Contact forces on a line: energy bounds for ABCD with masses 1 : 3 : 6 : 6

Particles on a continuous line, at zero total momentum, have H = Σpᵢ²/2mᵢ − Σgᵢⱼ δ(xᵢ − xⱼ), with ħ = 1, masses m_A = 1, m_B = 3, m_C = 6 and m_D = 6, and couplings g_AB = 4, g_AC = 3, g_AD = 2, g_BC = 2, g_BD = 4 and g_CD = 1. Bound the bottom E of the spectrum of ABCD, and test its stability.

Bounds given as decimals are rounded outwards (lower ones down, upper ones up), and decimal values of ε down. Percentages come from the printed numbers.

Pairs. If the kinetic energy is shared out as Σaᵢⱼpᵢⱼ², with pᵢⱼ conjugate to xᵢ − xⱼ, each attractive pair contributes at least −g²/4a. With μ the reduced mass, the naive a = 1/(6μ) drops the pairs' overall motion, and Hall and Post's a = (mᵢ + mⱼ)/(2μΣm) does not. Their optimized version also mixes spectators' momenta into each pᵢⱼ (particles are numbered alphabetically). Percentages are gaps to the best upper bound, relative to its size.
The attractive pairs AB, AC, AD, BC, BD and CD get a = (2/9, 7/36, 7/36, 1/12, 1/12, 1/18) and E ≥ −18 − 81/7 − 36/7 − 12 − 48 − 9/2 = −1389/14 (95%), or a = (1/6, 49/192, 49/192, 9/64, 9/64, 1/8) and E ≥ −24 − 432/49 − 192/49 − 64/9 − 256/9 − 2 ≥ −74.30 (46%). With p₁₂ = (p₁ − p₂)/2 − (8/33)p₃ − (10/33)p₄, p₁₃ = (p₁ − p₃)/2 − (31/134)p₂ − (33/134)p₄, p₁₄ = (p₁ − p₄)/2 − (41/130)p₂ − (7/26)p₃, p₂₃ = (p₂ − p₃)/2 + (1/70)p₁ + (1/10)p₄, p₂₄ = (p₂ − p₄)/2 − (1/50)p₁ − (3/50)p₃ and p₃₄ = (p₃ − p₄)/2 − (1/32)p₁ − (5/32)p₂, the shares can be a = (0.33824, 0.25129, 0.16444, 0.11991, 0.20522, 0.057589), rounded down, and E ≥ −59.04 (16%).

Orderings. Cut space into the orderings of the particles, and split each contact's g into shares y and y′ for the two orderings that meet there. In one ordering, give the particles numbers u that step up by y from left to right. Completing the squares |∂ᵢΨ + 2mᵢuᵢΨ|², with Σmu shifted to 0, absorbs those shares and leaves the energy ε = −2[Σmu² − (Σmu)²/Σm], so E ≥ min ε. One choice is y = g/2. Another is Barta's, 2mᵢuᵢ = −∂ᵢ ln ψ for ψ = exp(−Σκᵢⱼ|xᵢ − xⱼ|) with κ = μg, and then ε is ψ's local energy. Mirror images are counted together.
Here κ = 3 (AB), 18/7 (AC), 12/7 (AD), 4 (BC), 8 (BD) and 3 (CD).
ordering | ε for y = g/2 | 2mu from ψ | its ε
ABCD | −207/8 | −51/7, −9, 25/7, 89/7 | −54.58
ABDC | −423/8 | −51/7, −9, 47/7, 67/7 | −51.44
ACBD | −2271/32 | −51/7, −31/7, −1, 89/7 | −41.82
ACDB | −279/8 | −51/7, −31/7, −23/7, 15 | −66.58
ADBC | −543/8 | −51/7, −65/7, 7, 67/7 | −49.53
ADCB | −423/32 | −51/7, −65/7, 11/7, 15 | −71.44
BACD | −567/8 | −15, −9/7, 25/7, 89/7 | −52.87
BADC | −423/8 | −15, −9/7, 47/7, 67/7 | −49.72
BCAD | −2007/32 | −15, −11/7, 27/7, 89/7 | −58.62
BDAC | −177/2 | −15, 23/7, 15/7, 67/7 | −48.33
CABD | −1503/8 | −67/7, −15/7, −1, 89/7 | −23.57
CBAD | −207/2 | −67/7, −7, 27/7, 89/7 | −36.72
Halving is limited by CABD, where u = (0, 3/2, 7/2, 11/2) and E ≥ −2[441/2 − 45²/16] = −1503/8 (270%). Barta's choice is limited by ADCB, and gives E ≥ −71.44 (41%).

Best shares. Maximizing min ε, with y + y′ ≥ g at each contact, is a convex problem, whose solution is rounded here. The last column compares its multipliers with the orderings' probabilities in the best one-term trial state, each rounded so that they add up to 1.
ordering | y | ε | probability
ABCD | 2.26, 1.69, 0.71 | −51.56 | 0.101 / 0.094
ABDC | 2.07, 2.06, 0.29 | −51.41 | 0.123 / 0.120
ACBD | 2.95, 0.31, 1.62 | −51.26 | 0.110 / 0.116
ACDB | 2.75, 0.23, 2.38 | −51.42 | 0.134 / 0.116
ADBC | 2.42, 1.94, 0.01 | −51.43 | 0.111 / 0.113
ADCB | 2.45, 0.77, 1.99 | −51.18 | 0.106 / 0.089
BACD | 1.74, 1.08, 0.65 | −51.15 | 0.050 / 0.047
BADC | 1.93, 1.12, 0.35 | −51.46 | 0.058 / 0.059
BCAD | 1.88, 1.92, −0.45 | −51.26 | 0.047 / 0.044
BDAC | 2.4, 0.88, 0.25 | −51.41 | 0.064 / 0.073
CABD | 0.05, 1.17, 1.6 | −51.17 | 0.051 / 0.073
CBAD | 0.12, 2.83, −0.42 | −51.57 | 0.045 / 0.056
So E ≥ −51.57, and with six decimals in y, E ≥ −51.37 (1.2%, 0.09 s).

Upper bounds. The state exp(−Σ c × gap between neighbours) is continuous if each rate c depends only on the two groups that the gap separates, and an ordering then has weight Π1/c, as does its mirror image.
Barta's ψ has c = 51/7 (A|BCD), 15 (B|ACD), 67/7 (C|ABD), 89/7 (D|ABC), 114/7 (AB|CD), 82/7 (AC|BD) and 116/7 (AD|BC), and the weighted mean of its unrounded ε gives E ≤ −49.80. Rates (6.9, 14, 11, 14, 16, 13, 17) give −50.53, and a sum of six such terms gives −50.78 (2.9 s).

Result. The same method bounds the fragments, whose energies are the break-up thresholds. For the whole cluster, −51.37 ≤ E ≤ −50.78. The thresholds obey E(ABD) ≥ −28.82, E(BCD) ≥ −26.49, E(BD) + E(AC) ≥ −19.86 and E(ABC) ≥ −19.08, and the rest are no lower than the last, so ABCD is stable by at least 21.